N-representability conditions along a potential curve: starting from 7 electrons in 6 orbitals of the radical cation of morpholine

We compare three geometries.
A. C₄H₉NO⁺, the radical cation of morpholine (SMILES C1COCCN1, with its heavy atoms numbered from the left). Bond lengths in Å: C4–C5 1.59; C4–H12 1.09.
B. C₄H₉NO⁺, the radical cation of morpholine, with its C4–H12 bond stretched from 1.09 to 1.45 Å. Bond lengths in Å: C4–C5 1.59.
C. C₄H₉NO⁺, the radical cation of morpholine, with its C4–H12 bond stretched from 1.09 to 2.05 Å. Bond lengths in Å: C4–C5 1.59.

We keep 7 electrons in 6 atom-centred combinations of ROHF/6-31G* orbitals of the doublet, and freeze the other 40. They are 1 = sp(C4→C5), 2 = sp(C5→C4), 3 = p(O), 4 = sp(C4→H12), 5 = s(H12), 6 = p(N).

H = Σ h_pq E_pq + ½ Σ (pq|rs)(E_pq E_rs − δ_qr E_ps), where E_pq = a_p†a_q + b_p†b_q, and a and b annihilate up and down electrons. Our bounds are for this finite model, defined by these rounded integrals, with h_pq = h_qp, (pq|rs) = (qp|rs) = (rs|pq) and all others zero. Repulsion integrals under 4 were replaced by their mean field. All energies are in millihartree. H leaves out the nuclear repulsion and the frozen electrons' energy, which change with the geometry, so only the gaps can be compared between geometries. Each integral is given at A/B/C.
h11 = −3000/−2918/−2828, h22 = −2609/−2576/−2531, h33 = −2790/−2762/−2726, h44 = −2984/−2841/−2671, h55 = −2299/−2129/−1855, h66 = −2089/−2078/−2071, h12 = −414/−417/−424, h13 = 79/80/81, h14 = −104/−95/−80, h15 = −63/−32/−9, h16 = −23/−23/−24, h23 = 4/4/5, h24 = −39/−30/−16, h25 = −36/−20/−6, h26 = −127/−127/−128, h34 = −1/−2/0, h35 = 2/1/−1, h36 = −16/−16/−20, h45 = −408/−212/−69, h46 = 23/24/28, h56 = −14/−8/−3
(11|11) = 783/788/792, (11|22) = 477/479/480, (11|33) = 335/335/335, (11|44) = 645/614/580, (11|55) = 373/313/245, (11|66) = 232/232/233, (22|22) = 787/788/788, (22|33) = 244/244/244, (22|44) = 361/353/343, (22|55) = 255/229/193, (22|66) = 311/311/311, (33|33) = 763/764/766, (33|44) = 327/322/317, (33|55) = 244/222/191, (33|66) = 200/200/201, (44|44) = 819/748/666, (44|55) = 503/414/313, (44|66) = 197/195/193, (55|55) = 818/737/648, (55|66) = 151/141/126, (66|66) = 626/626/623
(12|12) = 15/15/15, (14|14) = 64/59/53, (15|15) = 6/0/0, (24|24) = 4/5/5, (45|45) = 15/11/8
(11|12) = 21/22/23, (11|13) = 13/13/13, (11|14) = 29/25/23, (11|15) = 19/12/6, (11|16) = 4/4/4, (11|45) = −20/−23/−23, (22|12) = 21/21/21, (22|13) = 7/7/7, (22|14) = 25/21/17, (22|15) = 12/8/4, (22|16) = 4/4/4, (22|24) = −19/−24/−26, (22|25) = −4/−6/−7, (22|26) = −4/−4/−4, (22|45) = −5/−5/−5, (22|46) = −4/−5/−5, (33|14) = −14/−13/−12, (33|15) = 7/5/4, (33|23) = −7/−8/−8, (33|26) = 4/4/4, (33|36) = 0/0/4, (33|45) = −5/−7/−10, (44|12) = −8/−5/0, (44|13) = 6/5/5, (44|14) = 27/30/30, (44|15) = 5/0/0, (44|24) = 14/14/12, (44|45) = 6/−6/−13, (44|46) = 10/9/8, (55|14) = 18/16/10, (55|15) = −20/−10/0, (55|24) = 10/10/7, (55|45) = 29/7/−8, (55|46) = 6/5/4, (66|14) = 0/−4/−5, (66|15) = 7/4/0, (66|16) = 6/6/7, (66|24) = −11/−12/−13, (66|45) = −4/−4/0
(12|14) = 7/5/4, (13|14) = 4/0/0, (14|15) = −5/−5/−5, (14|24) = −4/0/0, (14|45) = 6/0/0

We want one set of conditions that bounds the energy E of the lowest doublet well at all three geometries. Which are needed where? The variational 2-RDM (two-electron reduced density matrix) lower bound, or bootstrap, is a semidefinite program. Its unknowns are the one- and two-body moments (expectation values), and it minimizes ⟨H⟩ under conditions that the true state meets. The moments that it finds, the minimizer, need not be those of any state. They can be taken real, and averaged over spin rotations. For an open shell, averaging over rotations makes the program smaller but the bound weaker. We start with the sum rules ⟨N⟩ = 7, ⟨E_pq N⟩ = 7⟨E_pq⟩ and ⟨S²⟩ = ¾, and with ⟨O†O⟩ ≥ 0 for every O that removes two electrons (the P condition), adds two (Q) or moves one (G). At each step we try further conditions, going on to larger ones, up to a limit, if none gains much. We shortlist them by their results, and from that list keep the cheapest that lowers the largest gap at least half as much as the best.

For orbital 1, say, α1 = a1†a1, β1 = b1†b1, α1′ = 1 − α1, n1 = E11, m1 = 2 − n1, q1 = n1 − 1, S1 is its spin, and z1 and s1 project on zero and single occupation. Numbers are computed in floating point unless they are called proved. Proved bounds are rounded outwards. Unproved energies and gains can be off by 1 in their last digit, as we round them so that they add up. Working uses the printed numbers, an expectation value given without working uses the unrounded moments, and a 0 may be a small number rounded.

The upper bounds come from trial states. Their main configurations are given as the number of electrons in each orbital, with their weights rounded down.
At A, the lowest doublet eigenvector is at −13035.893, with 112111 30.5%, 112201 14.8%, 022111 12.4%, 202111 8.6%, 112021 7.4%, 022201 7.0%.
At B, the lowest doublet eigenvector is at −12474.334, with 112111 34.0%, 022111 13.7%, 112201 11.8%, 202111 9.6%, 112021 6.8%, 022201 5.7%.
At C, the lowest doublet eigenvector is at −11911.357, with 112111 40.3%, 022111 16.2%, 202111 11.5%, 112201 6.9%, 112021 4.5%, 022201 3.3%.

Step 1. P, Q and G leave gaps of 2.868, 3.830 and 5.579.

We look at A. We show a few of the moments, rounded, in units of 10⁻⁴. We mostly pick ones that differ a lot from the trial state's, or that a test below depends on.
moment | meaning | trial state | minimizer
S1·S2 | spin correlation of sp(C4→C5) and sp(C5→C4) | −4019 | −4041
S1·S6 | spin correlation of sp(C4→C5) and p(N) | 294 | 404
S2·S6 | spin correlation of sp(C5→C4) and p(N) | −354 | −527
S4·S6 | spin correlation of sp(C4→H12) and p(N) | −28 | −70
S5·S6 | spin correlation of s(H12) and p(N) | 25 | 106
E62 | an electron from sp(C5→C4) to p(N) | 2413 | 2517
E64 | an electron from sp(C4→H12) to p(N) | −690 | −785
Against the trial state, the minimizer changes the terms of H that move no electrons by −3.44. Among the others, it saves most on moving an electron from sp(C5→C4) to p(N) (−2.52).

To find the numbered tests, we scan thousands of simple inequalities at the minimizer, and pick a few that it breaks, favouring short ones with a large estimated gain.

(1) An odd number of electrons in sp(C4→C5), sp(C5→C4), p(O) and p(N) leaves a net spin. With Y = q1 + q2 − m3 + q6 and T = S1 + S2 + S3 + S6, Y + 2Tz is odd, so its square is at least 1, and averaging over rotations gives 3Y² + 4T² ≥ 3.
⟨Y²⟩ = ⟨3 + m3 − s1 − s2 + 2 z3 − s6 + 2 q1q2 − 2 q1m3 + 2 q1q6 − 2 q2m3 + 2 q2q6 − 2 m3q6⟩ = 30000 + 398 − 5857 − 5868 + 2(0) − 9174 + 2(−3718) − 2(161) + 2(−236) − 2(59) + 2(−364) − 2(174) = 75
⟨T²⟩ = ⟨¾ s1 + ¾ s2 + ¾ s3 + ¾ s6 + 2 S1·S2 + 2 S1·S3 + 2 S1·S6 + 2 S2·S3 + 2 S2·S6 + 2 S3·S6⟩ = ¾(5857) + ¾(5868) + ¾(398) + ¾(9174) + 2(−4041) + 2(−107) + 2(404) + 2(−63) + 2(−527) + 2(29) ≈ 7363
⟨3Y² + 4T² − 3⟩ = 3(75) + 4(7363) − 30000 = −323, which is impossible. The trial state gives 83. Mixing in 323/406 ≈ 80% of the trial state would repair it, so alone it can close at most that much of the gap.

We look at B.
moment | meaning | trial state | minimizer
S2·S6 | spin correlation of sp(C5→C4) and p(N) | −359 | −561
S5·S6 | spin correlation of s(H12) and p(N) | 75 | 176
E62 | an electron from sp(C5→C4) to p(N) | 2412 | 2547
E64 | an electron from sp(C4→H12) to p(N) | −855 | −1026
E62E46 | electrons from sp(C5→C4) to p(N) and from p(N) to sp(C4→H12) | −494 | −1119
Against the trial state, the minimizer changes the terms of H that move no electrons by −4.58. Among the others, it saves most on moving an electron from sp(C5→C4) to p(N) (−3.28), then an electron from sp(C4→H12) to p(N) (−1.04).

Erdahl's T1 condition is ⟨O†O + OO†⟩ ≥ 0 for any sum O of products of three annihilators. The three-body terms cancel.
(2) This tests the amplitude for moving an electron from sp(C5→C4) to sp(C4→H12) with the T1 operators u = a4a5b6 and v = b2a5a6, writing (u,v) for ⟨u†v + vu†⟩.
(u,u) = ⟨α4α5β6 + α4′α5′β6′⟩ = ⟨¼ + ¼ q4q5 + ¼ q4q6 + ¼ q5q6 + ⅓ S4·S5 − ⅓ S4·S6 − ⅓ S5·S6⟩ = 2500 + ¼(−3505) + ¼(96) + ¼(−189) + ⅓(−4758) − ⅓(−92) − ⅓(176) = −13.5, which is already impossible
(v,v) = ⟨β2α5α6 + β2′α5′α6′⟩ = ⟨¼ + ¼ q2q5 + ¼ q2q6 + ¼ q5q6 − ⅓ S2·S5 − ⅓ S2·S6 + ⅓ S5·S6⟩ = 2500 + ¼(−278) + ¼(−373) + ¼(−189) − ⅓(146) − ⅓(−561) + ⅓(176) = 2487
(u,v) = ⟨−a4†b6†b2a6⟩ = ⟨−⅙ E42 − ⅙ E42q6 − ⅓ E62E46⟩ = −⅙(393) − ⅙(99) − ⅓(−1119) = 291
For O = 10u − v, (O,O) = 100(−13.5) + 2487 − 20(291) = −4683, which is impossible. The trial state gives 1762. So alone it can close at most 4683/6445 ≈ 73% of the gap.

We look at C.
moment | meaning | trial state | minimizer
S2·S6 | spin correlation of sp(C5→C4) and p(N) | −369 | −581
S5·S6 | spin correlation of s(H12) and p(N) | 441 | 732
E62 | an electron from sp(C5→C4) to p(N) | 2448 | 2614
E64 | an electron from sp(C4→H12) to p(N) | −1352 | −1707
E45E64 | electrons from s(H12) to sp(C4→H12) and from sp(C4→H12) to p(N) | −927 | −1451
Against the trial state, the minimizer changes the terms of H that move no electrons by −5.71. Among the others, it saves most on moving an electron from sp(C5→C4) to p(N) (−4.08), then an electron from sp(C4→H12) to p(N) (−2.30).

(3) This tests the amplitude for moving an electron from s(H12) to p(N) with the T1 operators u = a4a5b6, v = a4a5b5 and w = b2a5a6.
(u,u) = ⟨α4α5β6 + α4′α5′β6′⟩ = ⟨¼ + ¼ q4q5 + ¼ q4q6 + ¼ q5q6 + ⅓ S4·S5 − ⅓ S4·S6 − ⅓ S5·S6⟩ = 38
(v,v) = ⟨α4α5β5 + α4′α5′β5′⟩ = ⟨½ − ½ s5 + ½ q4q5⟩ = 46
(w,w) = ⟨β2α5α6 + β2′α5′α6′⟩ = ⟨¼ + ¼ q2q5 + ¼ q2q6 + ¼ q5q6 − ⅓ S2·S5 − ⅓ S2·S6 + ⅓ S5·S6⟩ = 2673
(u,v) = ⟨−b6†b5 + b6†b5α4 + b6†b5α5⟩ = ⟨⅓ E65 − ½ E65m5 + ⅓ E65q4 + ⅙ E45E64⟩ = −95
(u,w) = ⟨−a4†b6†b2a6⟩ = ⟨−⅙ E42 − ⅙ E42q6 − ⅓ E62E46⟩ = 427
(v,w) = ⟨−a6†b2†b5a4⟩ = ⟨−⅙ E24E65 − ⅓ E64E25⟩ = 13
For O = 9u + 6v − w, (O,O) = 81(38) + 36(46) + 2673 + 108(−95) − 18(427) − 12(13) = −10695, which is impossible. The trial state gives 2518. So alone it can close at most 10695/13213 ≈ 81% of the gap.

T2 is like T1, but for products of a creator followed by two annihilators. T2′ extends T2 by letting each of its two squares add its own single annihilators, on any of the same orbitals, to O. Braces limit O to some orbitals. Three sets in braces give the orbitals for each of O's three factors. Doublet or quartet limits O to that spin. We can ask that a few orbitals have a positive reduced density matrix, with only the electron numbers and spins that the other orbitals can complete. Its higher moments are new unknowns, shared with any other condition on those orbitals.
A condition's cost is its number of Lagrange multipliers: one for an equation or inequality, and r(r + 1)/2 for each spin block with r rows, which makes 2034 for P, Q and G. Its gain is the rise in the bound when we add it and solve again.
To search for good orbitals for a type of condition, we estimate the gains of many choices at one geometry, solve with up to three of the most promising, and list the best at that geometry. Other candidates may just take the orbitals of a numbered test. In all we solve with 20 conditions, and list 10.
condition | cost | gain at A | gain at B | gain at C | largest gap
(1) alone | 1 | 0.081 | 0.308 | 0.427 | 5.152
(2) alone | 1 | 0.116 | 0.409 | 0.029 | 5.550
(3) alone | 1 | 0.091 | 0.363 | 0.558 | 5.021
(3) with any coefficients | 6 | 0.196 | 0.527 | 0.565 | 5.014
quartet T1 on {1,2,3,4,6} | 55 | 0.174 | 0.419 | 0.682 | 4.897
T2′ on {1,2} | 81 | 0.000 | 0.000 | 0.000 | 5.579
density matrix of {4,5,6} | 104 | 0.340 | 0.589 | 0.902 | 4.677
T2 on {5,6}†{1,4}{5,6} | 172 | 0.153 | 0.457 | 0.556 | 5.023
T1 on {2,4,5,6} | 220 | 0.422 | 0.840 | 1.265 | 4.314
T2 on {1,2,5,6}†{4}{2,5,6} | 378 | 0.345 | 0.601 | 0.745 | 4.834
We keep quartet T1 on {1,2,3,4,6}, and the gaps become 2.694, 3.411 and 4.897.

Step 2. The largest gap is at C.
moment | meaning | trial state | minimizer
S4·S6 | spin correlation of sp(C4→H12) and p(N) | −465 | −822
S5·S6 | spin correlation of s(H12) and p(N) | 441 | 772
E62 | an electron from sp(C5→C4) to p(N) | 2448 | 2564
E64 | an electron from sp(C4→H12) to p(N) | −1352 | −1703
E45E64 | electrons from s(H12) to sp(C4→H12) and from sp(C4→H12) to p(N) | −927 | −1418

(4) This tests the amplitude for moving an electron from s(H12) to p(N) with the T1 operators u = a4a5b5, v = a4a5b6 and w = a4a6b6.
(u,u) = ⟨α4α5β5 + α4′α5′β5′⟩ = ⟨½ − ½ s5 + ½ q4q5⟩ = 47
(v,v) = ⟨α4α5β6 + α4′α5′β6′⟩ = ⟨¼ + ¼ q4q5 + ¼ q4q6 + ¼ q5q6 + ⅓ S4·S5 − ⅓ S4·S6 − ⅓ S5·S6⟩ = 79
(w,w) = ⟨α4α6β6 + α4′α6′β6′⟩ = ⟨½ − ½ s6 + ½ q4q6⟩ = 488
(u,v) = ⟨−b6†b5 + b6†b5α4 + b6†b5α5⟩ = ⟨⅓ E65 − ½ E65m5 + ⅓ E65q4 + ⅙ E45E64⟩ = −100
(u,w) = ⟨a6†b6†b5a5⟩ = ⟨½ E65²⟩ = −16
(v,w) = ⟨−a6†a5 + a6†a5α4 + a6†a5β6⟩ = ⟨−⅓ E65 + ½ E65n6 + ⅙ E65q4 − ⅙ E45E64⟩ = 151
For O = 5u + 5v − w, (O,O) = 25(47) + 25(79) + 488 + 50(−100) − 10(−16) − 10(151) = −2712, which is impossible. The trial state gives 1098.

We solve with 16 conditions, and list 9.
condition | cost | gain at A | gain at B | gain at C | largest gap
(4) for every choice of orbitals | 120 | 0.000 | 0.003 | 0.184 | 4.713
quartet T1 | 210 | 0.273 | 0.341 | 0.259 | 4.638
density matrices of {1,2,3}, {1,2,6} and {4,5,6} | 312 | 0.493 | 0.461 | 0.672 | 4.225
T2′ on {5,6}†{2,4}{5,6} | 336 | 0.079 | 0.160 | 0.313 | 4.584
T2 on {2,4,5,6}†{5}{2,4,6} | 378 | 0.092 | 0.163 | 0.296 | 4.601
T2′ on {2,4,5,6}†{5}{4,5,6} | 442 | 0.024 | 0.067 | 0.394 | 4.503
density matrix of {2,4,5,6} | 846 | 1.016 | 1.253 | 2.019 | 2.878
T1 on {1,2,4,5,6} | 875 | 1.436 | 1.665 | 2.016 | 2.881
T2′ on {1,2,4,6}†{4,5,6}{4,5,6} | 1159 | 0.334 | 0.522 | 0.791 | 4.106
We keep the density matrix of {2,4,5,6}, and the gaps become 1.678, 2.158 and 2.878.

Step 3. The largest gap is at C.
moment | meaning | trial state | minimizer
S1·S4 | spin correlation of sp(C4→C5) and sp(C4→H12) | 109 | 197
S1·S6 | spin correlation of sp(C4→C5) and p(N) | 271 | 367
S2·S6 | spin correlation of sp(C5→C4) and p(N) | −369 | −509
E13 | an electron from p(O) to sp(C4→C5) | −1746 | −1790
E62 | an electron from sp(C5→C4) to p(N) | 2448 | 2549

We solve with 17 conditions, and list 9.
condition | cost | gain at A | gain at B | gain at C | largest gap
density matrix of {1,2,3} | 104 | 0.000 | 0.000 | 0.000 | 2.878
T2 on {1,2,6}†{4,5}{4,5,6} | 345 | 0.030 | 0.022 | 0.003 | 2.875
T2′ on {1,2,3} | 606 | 0.000 | 0.000 | 0.000 | 2.878
density matrix of {1,2,5,6} | 846 | 0.875 | 0.936 | 0.929 | 1.949
density matrix of {1,2,4,6} | 846 | 0.859 | 1.098 | 1.477 | 1.401
T2′ on {1,3,4,6}†{1,4}{2,6} | 1039 | 0.087 | 0.153 | 0.265 | 2.613
all of T1 | 2695 | 1.187 | 1.445 | 1.827 | 1.051
quartet T2 on {1,2,3,4,6}†{1,3,4,5,6}{2,3,4,5,6} | 2850 | 0.856 | 1.046 | 1.186 | 1.692
T2 on {1,2,6}†{1,2,4,6}{2,4,5,6} | 2880 | 0.361 | 0.339 | 0.311 | 2.567
We keep the density matrix of {1,2,4,6}, and the gaps become 0.819, 1.060 and 1.401.

Step 4. The largest gap is at C.
moment | meaning | trial state | minimizer
S1·S4 | spin correlation of sp(C4→C5) and sp(C4→H12) | 109 | 155
S1·S5 | spin correlation of sp(C4→C5) and s(H12) | −134 | −176
S2·S6 | spin correlation of sp(C5→C4) and p(N) | −369 | −400
E13 | an electron from p(O) to sp(C4→C5) | −1746 | −1792
E62 | an electron from sp(C5→C4) to p(N) | 2448 | 2483

We solve with 10 conditions, and list 6.
condition | cost | gain at A | gain at B | gain at C | largest gap
quartet T1 | 210 | 0.145 | 0.156 | 0.174 | 1.227
density matrices of {1,2,3}, {1,2,5}, {1,3,4} and {1,3,5} | 416 | 0.002 | 0.001 | 0.000 | 1.401
T2′ on {1,2,3} | 606 | 0.000 | 0.000 | 0.000 | 1.401
T2′ on {4,5}†{1,4,6}{1,4,5,6} | 819 | 0.014 | 0.005 | 0.002 | 1.399
density matrix of {1,2,3,6} | 846 | 0.219 | 0.404 | 0.467 | 0.934
T2′ on {1,2,4}†{1,2,4}{2,4,5,6} | 2863 | 0.287 | 0.186 | 0.029 | 1.372
We keep the density matrix of {1,2,3,6}, and the gaps become 0.600, 0.656 and 0.934.

Step 5. The largest gap is at C.
moment | meaning | trial state | minimizer
S1·S4 | spin correlation of sp(C4→C5) and sp(C4→H12) | 109 | 135
S4·S6 | spin correlation of sp(C4→H12) and p(N) | −465 | −498
S5·S6 | spin correlation of s(H12) and p(N) | 441 | 467
E13 | an electron from p(O) to sp(C4→C5) | −1746 | −1774
E62 | an electron from sp(C5→C4) to p(N) | 2448 | 2476

We solve with 13 conditions, and list 7.
condition | cost | gain at A | gain at B | gain at C | largest gap
quartet T1 | 210 | 0.118 | 0.105 | 0.115 | 0.819
density matrices of {1,2,5}, {1,3,4}, {1,3,5} and {1,4,5} | 416 | 0.019 | 0.034 | 0.067 | 0.867
T2 on {1,4,5,6}†{4,5}{4,5,6} | 606 | 0.018 | 0.011 | 0.009 | 0.925
T2′ on {1,2,4,6}†{4,5}{4,6} | 819 | 0.025 | 0.003 | 0.007 | 0.927
all of T1 | 2695 | 0.433 | 0.407 | 0.529 | 0.405
T2′ on {1,2,4,5} | 2928 | 0.252 | 0.206 | 0.054 | 0.880
T2′ on {1,2,4,5,6}†{2,4,5}{1,4,5,6} | 7140 | 0.365 | 0.305 | 0.250 | 0.684
We keep all of T1, and the gaps become 0.167, 0.249 and 0.405.

The non-parallelity error, the largest gap less the smallest, has gone from 2.711 to 0.238. For comparison, P, Q and G would leave 0.530, 0.797 and 1.254 with all of T1 at a cost of 2695, or 0.036, 0.075 and 0.162 with all of T2′ at a cost of 30201.

For the member of the multiplet with Sz = S, which S₊ annihilates, instead of the average over rotations, P, Q and G alone would cost 5772 and leave an energy gap of 1.142 at A, 1.459 at B and 2.273 at C.

For the conditions that we kept, the Lagrange multipliers write H as a constant plus terms with nonnegative expectation values (a sum-of-squares certificate, too long to print). Rounding them and the trial states, checking in exact arithmetic and rounding the result outwards proves −13036.060 ≤ E(A) ≤ −13035.892, −12474.584 ≤ E(B) ≤ −12474.333 and −11911.763 ≤ E(C) ≤ −11911.356.
Evaluating the certificate in the trial state shows where the remaining gap at C is, rounded so as to add up: 0.003 in P, 0.021 in Q, 0.121 in G, 0.032 in the density matrix of {2,4,5,6}, 0.040 in the density matrix of {1,2,4,6}, 0.037 in the density matrix of {1,2,3,6} and 0.151 in all of T1. The other condition has under 0.001.